How a potential on C2 polarizes the rest of selenophene

Selenophene, C₄H₄Se, is the planar ring Se–CH–CH–CH–CH, numbered 1 to 5 in that order. The ring atoms lie on a circle in the yz plane, with z pointing from its centre to Se1 and numbers increasing from +z towards +y, and outside bonds are radial. Its bonds, and their symmetric copies, are Se1–C2 = 1.86, C2–C3 = 1.38, C3–C4 = 1.43 and C–H = 1.09 Å. Ĥ is the Coulomb Hamiltonian of 6 π electrons (56 more are frozen) in 5 orbitals: π₁² π₂² π₃² of Hartree–Fock (RHF) in cc-pVDZ, and the 2 virtual π combinations closest to the STO-3G space. Its rounded integrals define a finite-basis problem, not the continuum one. Energies are in Eh, with totals counted from E(RHF) = −2553.578 Eh. The Fock levels are π₁ −0.499 (24% on Se1), π₂ −0.327 (36% each on C2 and C5), π₃ −0.324 (64% on Se1), π₄ 0.205 (32% each on C2 and C5) and π₅ 0.359 (36% each on C3 and C4). Percentages are uncertified weights of orbitals on atoms and, below, of vectors in excitations i → a of the RHF determinant (only the largest are listed).

ψ is the lowest of 28 ¹A₁ states (in C₂v), with energy E₀. Let O_b be the number of π electrons on atom b, in Löwdin-orthogonalized projections of the valence STO-3G functions. Adding −εO_a to Ĥ, where a is C2, changes ⟨O_b⟩ by εR_b to first order. Bound R_b, first when b is C3. Bounds are rounded outwards. Widths are taken from the printed bounds; other table entries, intermediate steps and diagnostics use unrounded values.

As an exception, the self-response's ratio to the uncoupled one comes from the printed numbers. Its range is rounded outwards.

R_b = 2⟨f|K⁻¹|g⟩, where K = Ĥ − E₀, and f and g are the parts of O_aψ and O_bψ orthogonal to ψ. An untimed diagonalization, then verified, supplies ψ and the gap in K ⪰ Δ for each symmetry in which f has a part:
symmetry | states | lowest state | Δ | f consists of | ‖f‖ | ‖g‖ | ⟨f, g⟩
¹A₁ | 27 | 61% π₃ → π₄ | 0.286 | 53% π₁ → π₄ and 43% π₂ → π₅ | 0.3923 | 0.3542 | −0.1171
¹B₂ | 22 | 86% π₂ → π₄ | 0.375 | 78% π₂ → π₄ and 19% π₁ → π₅ | 0.4327 | 0.4847 | −0.1226

For any x and y, with residuals r = f − Kx and s = g − Ky, J = ⟨f, y⟩ + ⟨x, s⟩ is off by ⟨r|K⁻¹|s⟩. As ‖2K⁻¹ − 1/Δ‖ ≤ 1/Δ, R_b lies in 2J + (⟨r, s⟩ ± ‖r‖‖s‖)/Δ, summed over symmetries (Barnsley–Robinson). With x = y = 0 this is (−0.1171 ± 0.3923×0.3542)/0.286 + (−0.1226 ± 0.4327×0.4847)/0.375 ≈ [−1.79, 0.31]. Taking x = f/ω, with f's mean excitation energy ω = 0.504 and 0.432, and y likewise, gives −0.9442 + (−9.392×10⁻⁵ ± 0.04791×0.05287)/0.286 + (−0.007461 ± 0.09960×0.09163)/0.375 ≈ [−0.998, −0.931]. Later rows make J stationary in larger spaces: the span of O_cψ over all atoms c, or excitations of the determinant. Widths are relative to the uncertified R_b = −0.969.
x and y | dimension | ms | 2J | centre shift | ± | R_b | relative width | R_a
x = y = 0 | 0 | 0.9 | 0 | −0.736 | 1.045 | [−1.79, 0.31] | 217% | [0.00, 2.08]
x ∝ f, y ∝ g | 2 | 1 | −0.9442 | −0.0202 | 0.0332 | [−0.998, −0.931] | 6.9% | [1.477, 1.547]
span of all O_cψ | 4 | 1 | −0.9428 | −0.0194 | 0.0271 | [−0.990, −0.935] | 5.7% | [1.489, 1.542]
singles | 6 | 1 | −0.906 | −0.125 | 0.24 | [−1.28, −0.79] | 51% | [1.37, 1.87]
up to doubles | 27 | 1 | −0.91 | −0.119 | 0.161 | [−1.19, −0.86] | 34% | [1.43, 1.76]
up to triples | 43 | 1 | −0.9698 | 0.00098 | 0.00226 | [−0.9711, −0.9665] | 0.47% | [1.5197, 1.5267]

The 4 vectors made from the correlated ψ give an interval 6.0 times narrower than the 27 excitations of the determinant.

For all atoms, beside the uncertified sum over uncoupled RHF orbitals:
b | bonds from C2 | ⟨f, g⟩ | uncoupled | x ∝ f, y ∝ g | span of all O_cψ | up to triples | first of all the trial spaces to fix the sign
C2 | 0 | 0.3411 | 1.605 | [1.477, 1.547] | [1.489, 1.542] | [1.5197, 1.5267] | x ∝ f, y ∝ g
Se1 | 1 | −0.0736 | −0.207 | [−0.375, −0.337] | [−0.375, −0.343] | [−0.3669, −0.3571] | x ∝ f, y ∝ g
C3 | 1 | −0.2397 | −1.053 | [−0.998, −0.931] | [−0.990, −0.935] | [−0.9711, −0.9665] | x ∝ f, y ∝ g
C4 | 2 | 0.0055 | 0.024 | [0.042, 0.110] | [0.052, 0.107] | [0.0884, 0.0930] | x ∝ f, y ∝ g
C5 | 2 | −0.0334 | −0.368 | [−0.310, −0.240] | [−0.300, −0.248] | [−0.2865, −0.2795] | x ∝ f, y ∝ g

Alternation of the sign with the number of bonds provably fails at C5. By the best bounds on R_a, the self-response is 0.94 to 0.96 times the uncoupled one.